Weighted clusters for the spin-1/2 XXZ model on the Cairo pentagonal lattice, J = (1, 0.8), Δ = −0.5

Spins 1/2 sit on the infinite Cairo pentagonal lattice (the dual of the tiling 3².4.3.4). Its 2D cell has six sites (A1, A2, B1 to B4), and B2(0,−1) is B2 shifted by (0,−1) cells. Each cell's ten bonds form two symmetry classes:
class 1, J₁ = 1: A1–B1, A1–B2(0,−1), A1–B3, A1–B4, A2–B1(1,0), A2–B2, A2–B3, A2–B4(1,1) (making a connected net)
class 2, J₂ = 0.8: B1–B2, B3–B4(1,0) (making dimers)
H = Σ J (SˣᵢSˣⱼ + SʸᵢSʸⱼ + Δ SᶻᵢSᶻⱼ) counts each bond once, with Δ = −0.5 and ħ = 1. Bound the ground-state energy per site, e.

Bounds are rounded outwards (lower ones down, upper ones up), and a tiny safety margin can shift even round values. Unless stated otherwise, gaps and percentages come from the printed numbers.

Let t₁, t₂ be the means of ⟨SˣSˣ + SʸSʸ⟩ over each class and z₁, z₂ those of ⟨SᶻSᶻ⟩ over each class. Then e = (4/3)t₁ + (4/15)t₂ − (2/3)z₁ − (2/15)z₂. One bond splits by its total Sᶻ, with levels −0.375, 0.625, −0.125 in class 1; −0.3, 0.5, −0.1 in class 2. Term by term, e ≥ −(4/3) × 0.375 − (1/3) × 0.3 = −0.6000.

Any state bounds e from above. These repeat a unit along the given cell vectors, perhaps with commuting or disjoint gates on top, so that interval arithmetic can evaluate them on the infinite lattice.
optimized unit | repeated by | e ≤
twelve unentangled spins | (1,1) (1,−1) | −0.3023
twelve spins with 20 commuting gates exp(−iθSᶻSᶻ), one a bond, in local axes | (1,1) (1,−1) | −0.3066
one 12-site cluster | (1,1) (1,−1) | −0.3059
one 12-site cluster joined by three 4-site gates | (1,1) (1,−1) | −0.3076

For Anderson's cluster bound, spread one cell's total couplings, 8 for t₁, 1.6 for t₂, −4 for z₁ and −0.8 for z₂, over the matching terms in a cluster, to make an operator W. Averaged over its symmetry copies, ⟨W⟩ = 6e in the ground state, so e ≥ λ/6 for its lowest eigenvalue λ. The weights can be tuned, and other terms added with weights that cancel over equivalent places, since neither changes that average. These are six of 50 clusters tried with tuned weights, each the best trade-off of bound and simplicity in its size range, except IV, picked as a weaker contrast:
I, B1 with two of its three neighbours and two further sites: B1, A1, A2(−1,0), B4, B3(−1,0)
II, A1 with its four neighbours and two further sites: A1, B1, B2(0,−1), B3, B4, B1(0,−1), A2(−1,−1)
III, A1 with its four neighbours and four further sites: A1, B1, B2(0,−1), B3, B4, B1(0,−1), A2(−1,−1), B2, A2
IV, A1 with its four neighbours and four further sites: A1, B1, B3, B4, B2(0,−1), B2, B1(0,−1), B3(−1,0), B4(1,0)
V, a class-2 bond with its four neighbours and six further sites: B1, B2, A1, A2, A1(0,1), A2(−1,0), B3, B4(0,1), B4, B3(−1,0), B3(0,1), B4(1,1)
VI, a pentagon with six of its seven neighbours and three further sites: A1, B1, B2, A2, B3, A1(0,1), A2(−1,0), B4(0,1), B4, B4(1,1), B1(1,0), B2(0,−1), B3(−1,0), B3(0,1)

The table has certified lower bounds on e, with the number of free weights in brackets. The gap is from a row's best bound to the best trial state's energy, relative to that energy's magnitude, 0.3076.
cluster | sites | bonds by class | equal weights | tuned weights | added pair terms | added four-site terms | gap | seconds
I | 5 | 4+1 | −0.3625 | −0.3546 (2) | none free | none free | 15% | 0.1
II | 7 | 6+1 | −0.3814 | −0.3505 (10) | −0.3458 (22) | −0.3452 (79) | 12% | 0.6
III | 9 | 8+2 | −0.3494 | −0.3441 (6) | −0.3433 (14) | not run | 12% | 0.4
IV | 9 | 4+4 | −0.4315 | none free | −0.3305 (4) | −0.3272 (7) | 6.4% | 0.4
V | 12 | 12+3 | −0.3530 | −0.3312 (6) | −0.3283 (12) | not run | 6.7% | 2
VI | 14 | 14+3 | −0.3626 | −0.3294 (14) | −0.3195 (62) | not run | 3.9% | 34
On VI, tuned weights close 60% of the gap from −0.3626 and added pair terms 18%.

Number the sites of V from 1 to 12. Each row's terms share its weight evenly.
for | terms | equal weight | mean in a ground state of that W | tuned weight
t₁ | 1–3, 1–6, 2–4, 2–5 | 8/3 | −0.096 | 3.85
t₁ | 3–7, 4–7, 5–8, 6–8 | 8/3 | −0.287 | 2.45
t₁ | 3–9, 4–12, 5–11, 6–10 | 8/3 | −0.326 | 1.7
t₂ | 1–2 | 8/15 | −0.420 | 1
t₂ | 9–10, 11–12 | 16/15 | −0.269 | 0.6
z₁ | 1–3, 1–6, 2–4, 2–5 | −4/3 | 0.007 | −1.82
z₁ | 3–7, 4–7, 5–8, 6–8 | −4/3 | −0.072 | −1.28
z₁ | 3–9, 4–12, 5–11, 6–10 | −4/3 | −0.092 | −0.9
z₂ | 1–2 | −4/15 | −0.177 | −0.47
z₂ | 9–10, 11–12 | −8/15 | −0.053 | −0.33
Equal weights let t₁ be −0.326 on 3–9 but −0.096 on the equivalent 1–3. Tuning gives these two terms the weights 0.43 and 0.96, and both means become −0.238 in a mixture of the tuned W's lowest states. For total Sᶻ = 0, 1, 2, 3, 4, W's lowest levels are −1.9881, −1.9824, −1.9733, −1.9062, −1.7783, and no other sector goes below the least of them. With these rounded weights, interval Cholesky factorization proves W ≥ −1.9882, so e ≥ −0.3314. The table's −0.3312 comes from a separate certificate, with the weights tuned to seven decimals.

That optimum still tells apart operators that the lattice makes equivalent. Added terms equalize the sets (a), (b) and (c) in turn, each the best of up to four tried, using three of the six further free weights.
set | added terms | mean just before its turn | weight
(a) | SˣSˣ + SʸSʸ on 1–4, 1–5, 2–3, 2–6 | 0.068 | 0.669
(a) | SˣSˣ + SʸSʸ on 3–10, 4–11, 5–12, 6–9 | 0.043 | −0.669
(b) | Sᶻ₂Sᶻ₃, Sᶻ₁Sᶻ₄, Sᶻ₁Sᶻ₅, Sᶻ₂Sᶻ₆ | −0.004 | 0.254
(b) | Sᶻ₃Sᶻ₁₀, Sᶻ₄Sᶻ₁₁, Sᶻ₅Sᶻ₁₂, Sᶻ₆Sᶻ₉ | −0.024 | −0.254
(c) | SˣSˣ + SʸSʸ on 3–4, 5–6 | 0.085 | −0.32
(c) | SˣSˣ + SʸSʸ on 3–6, 4–5 | 0.097 | 0.32
The ten earlier weights are now 5.605, 1.126, 1.269, 1.564, 0.036, −3.155, −0.24, −0.605, −0.819, 0.019. With this rounding, W ≥ −1.9699, so e ≥ −0.3284, a gain of 0.003. With unrounded weights, the three steps bring 72%, 17% and 11% of the gain. The table's −0.3283 comes from a separate certificate, with all twelve free weights tuned to seven decimals.

The best lower bound is the table's entry for VI with added pair terms, whose certificate isn't printed. So −0.3195 ≤ e ≤ −0.3076, which is 0.0053 to 0.0172 below the unentangled state's −0.3023. Diagonalizing 12 sites with periods (1,1) (1,−1) gives an uncertified −0.3168.
uncertified mean | optimum of cluster VI | best trial state | difference × coefficient in e
t₁ | −0.2217 | −0.1868 | 0.0465
t₂ | −0.2184 | −0.2832 | −0.0173
z₁ | −0.0419 | −0.0182 | −0.0158
z₂ | −0.0489 | −0.0358 | −0.0017
The last column adds up to 0.0117, which differs from cluster VI's gap of 0.0119 owing to rounding.

Retuning cluster V, without added terms, at other values of Δ gives these bounds, beside its uncertified means:
Δ | e ≥ | t₁ | t₂ | z₁ | z₂
−1.1 | −0.4401 | 0.00 | 0.00 | 0.25 | 0.25
−0.9 | −0.3601 | 0.00 | 0.00 | 0.25 | 0.25
−0.7 | −0.3171 | −0.23 | −0.16 | −0.04 | −0.01
−0.3 | −0.3499 | −0.24 | −0.22 | −0.07 | −0.06
−0.1 | −0.3722 | −0.24 | −0.24 | −0.08 | −0.08
0.3 | −0.4261 | −0.24 | −0.25 | −0.09 | −0.10
Used as a trial state at another Δ, the original ground state has energy e + ((4/3)z₁ + (4/15)z₂)(Δ + 0.5), which can't be below that row's bound. Since e ≤ −0.3076, Δ = 0.3 gives (4/3)z₁ + (4/15)z₂ ≥ (−0.4261 + 0.3076)/0.8 ≥ −0.149 and Δ = −0.7 gives (4/3)z₁ + (4/15)z₂ ≤ (−0.3171 + 0.3076)/(−0.2) ≤ 0.048.